Proving Temple's hypothesis for ¹Ag, ³B₃u and ³B₂u in two electrons on four charges 2/3 (60° rhombus, R = 2.5 bohr)

Two electrons move in the continuum around fixed point charges: X(1), X(2), X(3) and X(4) go round a rhombus of side R, whose angle at X(1) is 60°, where R = 2.5. In atomic units Ĥ = h₁ + h₂ + 1/r₁₂, with h = −∇²/2 − (2/3)/r_X(1) − (2/3)/r_X(2) − (2/3)/r_X(3) − (2/3)/r_X(4). Energies omit the Coulomb energy among the centres, 5·(4/9)/2.5 + (4/9)/4.33 ≈ 0.992. The point group is D2h, with X(1) at (2.17, 0, 0), X(2) at (0, 1.25, 0), X(3) at (−2.17, 0, 0) and X(4) at (0, −1.25, 0). In each of the sectors ¹Ag (totally symmetric), ³B₃u (transforming like x) and ³B₂u (transforming like y), the levels are E₀ ≤ E₁ ≤ …, with each multiplet counted once. How much repulsion must a bound on E₁ keep for Temple's inequality to bound E₀?

Bounds are rounded outwards (lower ones and ρ down, upper ones up). Gaps and widths come from the printed numbers, and the gaps are rounded up.

For a normalized ψ of K symmetrized correlated Gaussians, λ = ⟨Ĥ⟩ is an upper bound and r = (Ĥ − λ)ψ is the residual. If λ < ρ ≤ E₁, then (Ĥ − E₀)(Ĥ − ρ) ≥ 0, which gives Temple's E₀ ≥ λ − ‖r‖²/(ρ − λ). Even with half its kinetic energy, h is certified to stay above −1.38. So with T the electrons' kinetic energy and any s > 0, Ĥ + c ≥ (T + s)/2 for c = 2.76 + s/2. Dividing the product by Ĥ + c discounts the residual's short wavelengths, and gives the weighted bound E₀ ≥ λ − μ(ρ + c)/(ρ − λ) for a certified μ ≥ 2⟨r|(T + s)⁻¹|r⟩. Both norms are rounded up far enough to cover the rounding of λ.

The states of h below −0.193 are counted by the eigenvalues above 1 of its Birman–Schwinger kernel. Expanding that in 1540 Sturmians, with a bound on the rest, shows that eigenvalue number 29 is at most 0.963, so there are only 28: 7×ag + 5×b₃u + 5×b₂u + 4×b₁u + 2×b₁g + 2×b₂g + 2×b₃g + au. Gaussian orbitals |i⟩ approximate those, and b₁u + 3×ag + b₁g + b₂g + 2×b₃u + b₃g + b₂u more allow for correlation. Bounds on their residuals prove h ≥ Σ eᵢ|i⟩⟨i| − 0.193(1 − P), where P projects on all 38. These are the main ones used below, with their radius about the centre of charge, their mean inverse distance from each kind of centre (which shows where they sit) and their e:

orbital | √⟨r²⟩ | ⟨1/r_X(1)⟩ | ⟨1/r_X(2)⟩ | e
1ag | 1.92 | 0.47 | 0.63 | −1.1146
1b₃u | 2.72 | 0.57 | 0.40 | −0.7972
1b₂u | 2.57 | 0.35 | 0.59 | −0.7268
2ag | 3.5 | 0.44 | 0.39 | −0.5367
3ag | 4.4 | 0.29 | 0.29 | −0.4415
4ag | 4.8 | 0.23 | 0.26 | −0.3531
2b₃u | 5.9 | 0.24 | 0.21 | −0.3494
2b₂u | 5.8 | 0.20 | 0.27 | −0.3445
5ag | 7.5 | 0.19 | 0.19 | −0.2691
3b₃u | 6.5 | 0.20 | 0.19 | −0.2384
3b₂u | 6.8 | 0.18 | 0.18 | −0.2329
4b₃u | 7.3 | 0.16 | 0.16 | −0.2195
4b₂u | 7.5 | 0.15 | 0.16 | −0.2126
5b₃u | 10 | 0.14 | 0.13 | −0.2004
5b₂u | 10 | 0.13 | 0.15 | −0.2002

Without repulsion a configuration has its bare energy, the sum of its e. A state with an electron outside P is only known to lie above −1.1146 − 0.193 = −1.3076, a ceiling on every bound from these orbitals. Bazley's projection restores part of the repulsion: by Cauchy–Schwarz, 1/r₁₂ is at least the operator that is (Q r₁₂ Q)⁻¹ on a set Q of configurations and 0 elsewhere, so that replacement lowers every level. A bound is set either by an eigenvalue of the matrix inside Q or by something left outside. Q starts from the lowest two configurations. Each later step adds the lowest one outside if that holds the bound down, and otherwise the one that gains most at that step. The first few give a certificate: with their bare energies D on a diagonal and a rounded matrix M ≥ Q r₁₂ Q, completing squares in D + M⁻¹ − x leaves as many negative ones as there are eigenvalues below x. That is done with the exact M⁻¹ and shown rounded, without terms under 0.0005, and rounding M and x can leave it a little below the table's row for the same configurations. The conclusions use each table's last row, and not these short certificates. Each table also shows how far below λ the two bounds on E₀ fall with that ρ, rounded up.

¹Ag has 10·11/2 (ag⊗ag) + 7·8/2 (b₃u⊗b₃u) + 6·7/2 (b₂u⊗b₂u) + 5·6/2 (b₁u⊗b₁u) + 3·4/2 (b₁g⊗b₁g) + 3·4/2 (b₂g⊗b₂g) + 3·4/2 (b₃g⊗b₃g) + 1·2/2 (au⊗au) = 138 configurations. With K = 128 (37 s), λ = −1.7835900, ‖r‖² = 0.00476, s = 0.5, c = 3.01 and μ = 5.06×10⁻⁶.

added to Q | its bare energy | ρ set by | ρ | ρ − λ | Temple gap | weighted gap
nothing |  | 1ag 2ag | −1.652 | 0.1315900 | 0.0362 | 0.0000523
(1ag)² | −1.1146 − 1.1146 = −2.2292 | 1ag 2ag | −1.652 | 0.1315900 | 0.0362 | 0.0000523
1ag 2ag | −1.1146 − 0.5367 = −1.6513 | (1b₃u)² | −1.595 | 0.1885900 | 0.0253 | 0.0000380
(1b₃u)² | −0.7972 − 0.7972 = −1.5944 | 1ag 3ag | −1.557 | 0.2265900 | 0.0211 | 0.0000325
1ag 3ag | −1.1146 − 0.4415 = −1.5561 | 1ag 4ag | −1.468 | 0.3155900 | 0.0151 | 0.0000248
1ag 4ag | −1.1146 − 0.3531 = −1.4677 | (1b₂u)² | −1.454 | 0.3295900 | 0.0145 | 0.0000239
(1b₂u)² | −0.7268 − 0.7268 = −1.4536 | 1ag 5ag | −1.384 | 0.3995900 | 0.0120 | 0.0000206
all 138 |  | Q's matrix | −1.367 | 0.4165900 | 0.0115 | 0.0000200

Dropping the repulsion already gives ρ > λ. For the first three, with x = −1.384:

rows of M | rows of M⁻¹, to four decimals | diagonal of D + M⁻¹ − x
2.49  −0.53  0.49 | 0.4216  0.0502  −0.0472 | −0.4236
−0.53  3.63  −0.87 | 0.0502  0.2992  0.0683 | 0.0319
0.49  −0.87  3.45 | −0.0472  0.0683  0.3138 | 0.1034

The quadratic form is about −0.424(v₁ − 0.119v₂ + 0.111v₃)² + 0.109(v₃ + 0.577v₂)² + 0.0016v₂². Outside Q nothing is below 1ag 3ag at −1.5561, so E₁ ≥ −1.5561.

³B₃u has 10·7 (ag⊗b₃u) + 6·3 (b₂u⊗b₁g) + 5·3 (b₁u⊗b₂g) + 3·1 (b₃g⊗au) = 106 configurations. With K = 128 (47 s), λ = −1.6104780, ‖r‖² = 0.00371, s = 0.5, c = 3.01 and μ = 2.09×10⁻⁶.

added to Q | its bare energy | ρ set by | ρ | ρ − λ | Temple gap | weighted gap
nothing |  | 1ag 2b₃u | −1.464 | 0.1464780 | 0.0254 | 0.0000221
1ag 1b₃u | −1.1146 − 0.7972 = −1.9118 | 1ag 2b₃u | −1.464 | 0.1464780 | 0.0254 | 0.0000221
1ag 2b₃u | −1.1146 − 0.3494 = −1.4640 | 1ag 3b₃u | −1.353 | 0.2574780 | 0.0145 | 0.0000135
1ag 3b₃u | −1.1146 − 0.2384 = −1.3530 | 1ag 4b₃u | −1.335 | 0.2754780 | 0.0135 | 0.0000128
1ag 4b₃u | −1.1146 − 0.2195 = −1.3341 | 1b₃u 2ag | −1.334 | 0.2764780 | 0.0135 | 0.0000127
1b₃u 2ag | −0.7972 − 0.5367 = −1.3339 | 1ag 5b₃u | −1.315 | 0.2954780 | 0.0126 | 0.0000120
1ag 5b₃u | −1.1146 − 0.2004 = −1.3150 | ceiling | −1.308 | 0.3024780 | 0.0123 | 0.0000118

Dropping the repulsion already gives ρ > λ. For the first three, with x = −1.29:

rows of M | rows of M⁻¹, to four decimals | diagonal of D + M⁻¹ − x
3.57  −0.53  −0.06 | 0.2840  0.0257  0.0028 | −0.3378
−0.53  5.86  −0.02 | 0.0257  0.1730  0.0008 | −0.0010
−0.06  −0.02  6.33 | 0.0028  0.0008  0.1580 | 0.0950

The quadratic form is about −0.338(v₁ − 0.076v₂ − 0.008v₃)² + 0.0950(v₃ + 0.011v₂)² + 0.0009v₂². Outside Q nothing is below 1ag 4b₃u at −1.3341, so E₁ ≥ −1.3341.

³B₂u has 10·6 (ag⊗b₂u) + 7·3 (b₃u⊗b₁g) + 5·3 (b₁u⊗b₃g) + 3·1 (b₂g⊗au) = 99 configurations. With K = 128 (45 s), λ = −1.5241457, ‖r‖² = 0.00433, s = 0.5, c = 3.01 and μ = 4.32×10⁻⁶.

added to Q | its bare energy | ρ set by | ρ | ρ − λ | Temple gap | weighted gap
nothing |  | 1ag 2b₂u | −1.460 | 0.0641457 | 0.0676 | 0.0001044
1ag 1b₂u | −1.1146 − 0.7268 = −1.8414 | 1ag 2b₂u | −1.460 | 0.0641457 | 0.0676 | 0.0001044
1ag 2b₂u | −1.1146 − 0.3445 = −1.4591 | 1ag 3b₂u | −1.348 | 0.1761457 | 0.0246 | 0.0000408
1ag 3b₂u | −1.1146 − 0.2329 = −1.3475 | 1ag 4b₂u | −1.328 | 0.1961457 | 0.0221 | 0.0000371
1ag 4b₂u | −1.1146 − 0.2126 = −1.3272 | 1ag 5b₂u | −1.315 | 0.2091457 | 0.0208 | 0.0000351
1ag 5b₂u | −1.1146 − 0.2002 = −1.3148 | ceiling | −1.308 | 0.2161457 | 0.0201 | 0.0000341

Dropping the repulsion already gives ρ > λ. For the first three, with x = −1.279:

rows of M | rows of M⁻¹, to four decimals | diagonal of D + M⁻¹ − x
3.39  −0.59  −0.01 | 0.3004  0.0309  0.0014 | −0.2620
−0.59  5.74  −0.20 | 0.0309  0.1776  0.0054 | −0.0025
−0.01  −0.20  6.63 | 0.0014  0.0054  0.1510 | 0.0825

The quadratic form is about −0.262(v₁ − 0.118v₂ − 0.005v₃)² + 0.0825(v₃ + 0.067v₂)² + 0.0008v₂². Outside Q nothing is below 1ag 4b₂u at −1.3272, so E₁ ≥ −1.3272.

Below, E₀ is enclosed by λ and the smallest gap. Separate Ritz calculations bound E₁ from above. The width of E₀'s enclosure is given relative to the ionization energy (the ion's ground energy, from a separate trial function, less this level's upper bound: −1.114 + 1.783 = 0.669 for ¹Ag, −1.114 + 1.610 = 0.496 for ³B₃u, −1.114 + 1.524 = 0.410 for ³B₂u).

sector | leading configurations of E₀ → E₁ (uncertified) | E₀ | width | E₁ | E₁ − E₀
¹Ag | (1ag)² (91%) → 1ag 2ag (60%) | [−1.7836100, −1.7835900] | 0.0030% | [−1.367, −1.360] | [0.416, 0.424]
³B₃u | 1ag 1b₃u (96%) → not identified | [−1.6104898, −1.6104780] | 0.0024% | [−1.308, −1.284] | [0.302, 0.327]
³B₂u | 1ag 1b₂u (95%) → not identified | [−1.5241798, −1.5241457] | 0.0083% | [−1.308, −1.275] | [0.216, 0.250]

The second Ritz value of ψ's Gaussians, −1.350 in ¹Ag, −1.275 in ³B₃u and −1.267 in ³B₂u, is above E₁ and would be a false ρ. The lowest triplet is ³B₃u, as the same methods give ³B₂u ≥ −1.5241798, ³B₁u ≥ −1.4100, ³Ag ≥ −1.3830 and at least −1.3076 in every other sector.